Relaxation rate of a facilitated spin chain

In equilibrium the sites of an infinite chain independently hold 0 or 1, with probabilities 1/2 and 1/2. Site i is redrawn at rate 1 if at least one of the sets {i − 1, i + 3} and {i + 1, i + 2} holds only 1's, and is frozen otherwise. Bound the generator's gap Δ.

All bounds are rounded outwards (lower ones down, upper ones up). The percentage after “at least” comes from the printed bounds, and is rounded down.

Minus the generator is H = Σhᵢ, where hᵢ = g(1 − average over site i), and the rate g depends on the context, which is written with a dot for that site. A site with 111 on its right is always mobile, so that string can spread to free any site, and only constants are invariant.

On 2 free sites (in parentheses) between fixed ones, the nonzero blocks of H are
0(00,01,10,11)110 (and 2 more with this spectrum): [[1,−1,0,0], [−1,2,0,−1], [0,0,1,−1], [0,−1,−1,2]]/2, characteristic polynomial x(x − 1)(2x² − 4x + 1), eigenvalues 0, (2 − √2)/2, 1, (2 + √2)/2
0(01,11)100 (and 6 more with this spectrum): [[1,−1], [−1,1]]/2, eigenvalues 0, 1
0(01,10,11)101 (and 1 more with this spectrum): [[1,0,−1], [0,1,−1], [−1,−1,2]]/2, eigenvalues 0, 1/2, 3/2
1(00,01,10,11)110 (and 1 more with this spectrum): [[2,−1,−1,0], [−1,2,0,−1], [−1,0,2,−1], [0,−1,−1,2]]/2, eigenvalues 0, 1 (×2), 2

On 3 free sites, the slowest blocks of H are
0(000,001,010,011,100,101,110,111)110 (and 1 more with this spectrum): [[1,−1,0,0,0,0,0,0], [−1,2,0,−1,0,0,0,0], [0,0,1,−1,0,0,0,0], [0,−1,−1,3,0,0,0,−1], [0,0,0,0,2,−1,−1,0], [0,0,0,0,−1,2,0,−1], [0,0,0,0,−1,0,2,−1], [0,0,0,−1,0,−1,−1,3]]/2, characteristic polynomial x(x − 1)²(4x² − 8x + 1)(4x³ − 16x² + 17x − 4), eigenvalues 0, (2 − √3)/2, 0.329, 1 (×2), 1.26, …
0(010,011,100,101,110,111)011 (and 1 more with this spectrum): [[1,−1,0,0,0,0], [−1,2,0,0,0,−1], [0,0,1,0,−1,0], [0,0,0,1,0,−1], [0,0,−1,0,2,−1], [0,−1,0,−1,−1,3]]/2, characteristic polynomial x(x − 1)(4x² − 6x + 1)(4x² − 10x + 3), eigenvalues 0, (3 − √5)/4, (5 − √13)/4, 1, (3 + √5)/4, …

Upper bounds. A test function Σₓe^(ikx)uₓ gives Δ ≤ f/S, its Dirichlet form over its variance, per site. Below, [w] is 1 where the string w occurs and 0 elsewhere. For u = [000000] at k = 0, f sums probability × rate × |change|² over one direction of each move that contributes: 00000(1→0)11 1/256 × 1/2 × 1. S is the Fourier sum of the covariances at all distances. The best few distinct bounds from each length of string, with k the best multiple of π/2 or π/3 for each u:
u | mean | covariance at distance 0, 1, … | k | S | f | Δ ≤
[0] | 1/2 | 1/4 | 0 | 1/4 | 7/64 | 7/16
[00] | 1/4 | 3/16, 1/16 | 0 | 5/16 | 1/16 | 1/5
[01] | 1/4 | 3/16, −1/16 | π | 5/16 | 11/64 | 11/20
[000] | 1/8 | 7/64, 3/64, 1/64 | 0 | 15/64 | 1/32 | 2/15
[010] | 1/8 | 7/64, −1/64, 1/64 | π | 11/64 | 9/128 | 9/22
[0000] | 1/16 | 15/256, 7/256, 3/256, 1/256 | 0 | 37/256 | 1/128 | 2/37
[00000] | 1/32 | 31/1024, 15/1024, 7/1024, 3/1024, … | 0 | 83/1024 | 1/256 | 4/83
[000000] | 1/64 | 63/4096, 31/4096, 15/4096, 7/4096, … | 0 | 177/4096 | 1/512 | 8/177
Optimizing u on 2, 3, 7, 9 sites (2, 4, 64, 256 parameters, 0.3 s) gives Δ ≤ 0.188, 0.124, 0.0298, 0.0251 at k = 0.

Lower bounds. Let εₘ be the least nonzero level of m consecutive terms with the worst fixed boundary. Terms more than 3 apart commute, so their products are ≥ 0, and ‖h‖ ≤ 1. Squaring the block and adding its translates, as Knabe did, then gives Δ ≥ (mεₘ − 3²)/(m − 3), which no length below makes positive. More flexibly, a semidefinite program makes Σᵢⱼhᵢhⱼ/(m − |i − j|) − γΣhᵢ/m + Y⊗1 − 1⊗Y ≥ 0 on the block, where Y acts on the excited states of m − 1 terms, within each class of strings that they connect. Over all translates Y cancels and only distant products are missing, so H² ≥ γH and Δ ≥ γ.
m | largest matrix | εₘ ≥ | that boundary | unknowns in Y | γ | seconds
4 | 16 | 0.0822 | 0…110 | 209 | fails (≈ −0.37) | 0.08
5 | 32 | 0.0583 | 0…110 | 928 | fails (≈ −0.22) | 0.5
6 | 64 | 0.0457 | 0…110 | 3907 | fails (≈ −0.058) | 12
7 | 128 | 0.0381 | 0…110 | – | not run | 0.1
8 | 256 | 0.0330 | 0…110 | – | not run | 0.3

So Δ ≤ 0.0251, and none of these lower bounds is positive. The level ε₈ exceeds Δ by at least 31%.